The Neumann gap of a polyomino of 14 squares

· · A · ·
B C D · ·
E F G · ·
H I J K L
· · M N ·

With ∂ψ/∂n = 0 on the boundary of these 14 unit squares, the continuum −∇² has λ₁ = 0. Bound λ₂. Where does the comparison with a graph lose?

Bounds are rounded outwards (lower ones down, upper ones up). Widths come from the printed bounds.

Let m be the mean of ψ on a square. Over adjacent pairs, Σ(m − m′)² ≤ ∫|∇ψ|², and the variance within the squares is at most ∫|∇ψ|²/π². Adding the variances between and within them gives 1/λ₂ ≤ 1/a + 1/π², where a is the gap of the squares' graph Laplacian.

Dropping BE, CF, HI, IJ and MN leaves a tree. Join every pair of squares by its path. By Cauchy–Schwarz, 14/a is at most the largest total length of the paths through one link.

link | smaller side | sizes | each side's summed distances to it | total length
GJ | JKLMN | 5, 9 | 6, 16 | 5×9 + 9×6 + 5×16 = 179
DG | ABCD | 4, 10 | 4, 19 | 4×10 + 10×4 + 4×19 = 156
FG | EFHI | 4, 10 | 4, 19 | 4×10 + 10×4 + 4×19 = 156
JK | KLN | 3, 11 | 2, 26 | 3×11 + 11×2 + 3×26 = 133
CD | BC | 2, 12 | 1, 30 | 2×12 + 12×1 + 2×30 = 96
EF | EH | 2, 12 | 1, 30 | 2×12 + 12×1 + 2×30 = 96
BC | B | 1, 13 | 0, 42 | 13 + 42 = 55
EH | H | 1, 13 | 0, 42 | 13 + 42 = 55
KL | L | 1, 13 | 0, 38 | 13 + 38 = 51
KN | N | 1, 13 | 0, 38 | 13 + 38 = 51
AD | A | 1, 13 | 0, 32 | 13 + 32 = 45
FI | I | 1, 13 | 0, 32 | 13 + 32 = 45
JM | M | 1, 13 | 0, 30 | 13 + 30 = 43

So a ≥ 14/179 and λ₂ ≥ 0.0775. The full Laplacian has the diagonal (1, 2, 3, 3, 3, 4, 3, 2, 3, 4, 3, 1, 2, 2). With 0.254 taken off it, the pivots are 0.746, 1.75, 2.17, 0.945, 1.95, 2.07, 0.274, −0.933, 13.0, 4.87, 2.54, 0.352, 1.51, 0.0016. Only H's is negative, so a > 0.254 and λ₂ ≥ 0.247. From above, try a bilinear ψ with these corner values:

  ·   · −15 −15   ·   ·
−12 −12 −13 −13   ·   ·
−11 −10  −8  −7   ·   ·
 −8  −6  −1   7  20  23
 −7  −5   6  14  19  23
  ·   ·  14  15  18   ·

Summed from A to N, ∫|∇ψ|² = (24 + 16 + 84 + 184 + 88 + 264 + 832 + 30 + 516 + 678 + 604 + 76 + 292 + 100)/6 = 1894/3, ∫ψ² = (7068 + 4564 + 4200 + 3874 + 2800 + 1536 + 586 + 1536 + 330 + 1860 + 8386 + 16294 + 5536 + 9850)/36 = 17105/9 and ∫ψ = 0. Without its mean, ψ gives λ₂ ≤ 0.333. On triangles of diameter h, Crouzeix–Raviart elements with Liu's correction, and conforming linear ones, give these lower and upper bounds:

h | edges | lower | upper | width/upper | time
1 | 94 | 0.267 | 0.337 | 21% | 9 ms
1/2 | 356 | 0.288 | 0.315 | 8.6% | 20 ms
1/4 | 1384 | 0.2961 | 0.3061 | 3.3% | 40 ms
1/8 | 5456 | 0.2991 | 0.3031 | 1.3% | 0.3 s (also bounding λ₃ to λ₆)

Test each step on an accurate normalized trial state, of energy 0.3011 (uncertified). Its Σ(m − m′)² is 0.251, which is 83% of that energy. Its means carry 97.7% of the norm, and their Rayleigh quotient on the graph is 0.257, against a ≈ 0.254. The largest jumps in m are 0.21 at GJ, 0.21 at JK, 0.19 at IJ and 0.16 at DG.